A one-dimensional cluster A₂B with contact forces

The real line holds two bosons A of mass 9 and one particle B of mass 1. H = Σpᵢ²/2mᵢ + Σgᵢⱼδ(xᵢ − xⱼ) over three pairs (ħ = 1), where g(AA) = −3 and g(AB) = −2. Is A₂B stable, and where is the bottom E of its spectrum?

Decimal bounds, including those on the margin of stability, are rounded outwards (lower ones down, upper ones up). Percentages come from the printed bounds.

A pair of reduced mass μ has the cusp exp(−κ|x|), with κ = −μg: κ(AA) = 3 × 9/2 = 27/2 and κ(AB) = 2 × 9/10 = 9/5. So A₂ is bound at −½ × 27/2 × 3 = −81/4 and AB is bound at −½ × 9/5 × 2 = −9/5.

Hall–Post: the internal kinetic energy is the sum of the pairs' relative ones with weights (mᵢ + mⱼ)/19, and each weight divides that pair's energy. That gives E ≥ −(81/4)/(18/19) − 2 × (9/5)/(10/19) = −5643/200 = −28.21500.

Barta: E is at least the least Hψ/ψ of any positive ψ. The product ψ of the three cusps cancels every δ, and decays in each gap at the rate a = Σκ of the pairs spanning it. With vᵢ = −∂ᵢ ln ψ/mᵢ, the two orderings up to reflection have
ordering | a | v | Hψ/ψ = −Σ½mv² | probability
AAB | 153/10, 18/5 | −17/10, 13/10, 18/5 | −2601/200 − 1521/200 − 162/25 = −2709/100 | 17/19
ABA | 153/10, 153/10 | −17/10, 0, 17/10 | −2601/200 − 2601/200 = −2601/100 | 2/19
The least value, in AAB, proves E ≥ −2709/100 = −27.09000. The probabilities go as 1/Πa, halved for ABA with no separate mirror image, and averaging gives E ≤ −10251/380 ≤ −26.97631.

The v need not be a gradient. Squaring ∂ᵢ + mᵢvᵢ proves E ≥ −max Σ½mv² whenever the separation speeds of two neighbours, before and after their exchange, add up to at least −2g: 6 for AA and 4 for AB. The optimum rounds to this, with v reversed and negated in mirror images.
ordering | v | Σ½mv²
AAB | −1.7, 1.3, 3.57 | 26.98245
ABA | −1.73, 0, 1.73 | 26.9361
In AAB, for instance, AA has 2 × 3 = 6 and AB has 2.27 + 1.73 = 4 with ABA. Hence E ≥ −26.98245.

For an upper bound, let the rate in a gap depend freely on the two groups that it separates: a = 15.3 for A–AB and 3.6 for B–A₂.
ordering | probability | v | Σ½mv² | contacts Σga
AAB | 0.8947 | −1.7, 1.3, 3.6 | 27.09 | −45.9 − 7.2 = −53.1
ABA | 0.1053 | −1.7, 0, 1.7 | 26.01 | −30.6 − 30.6 = −61.2
The unrounded entries give E ≤ −26.97631, and sums of 3, 8 and 24 such functions, with identical particles told apart and then symmetrized, give −26.97687, −26.97695 and −26.97696 (0.41 s).

Against E ≤ −26.97696, relative gaps are 4.6% for Hall–Post, 0.42% for Barta and 0.0026% for the unrounded v, whose bound is −26.97767 (6 ms). Uncertified, the optimum's multipliers (and the trial state) give probability 0.897 (0.896) to AAB and 0.103 (0.104) to ABA, while ⟨δ⟩ is 13.71 (13.72) for AA and 3.20 (3.20) for AB.

Thresholds are −81/4 for B + A₂ and −9/5 for A + AB. So A₂B is stable, by at least 6.72696 and at most 6.72767, against B + A₂.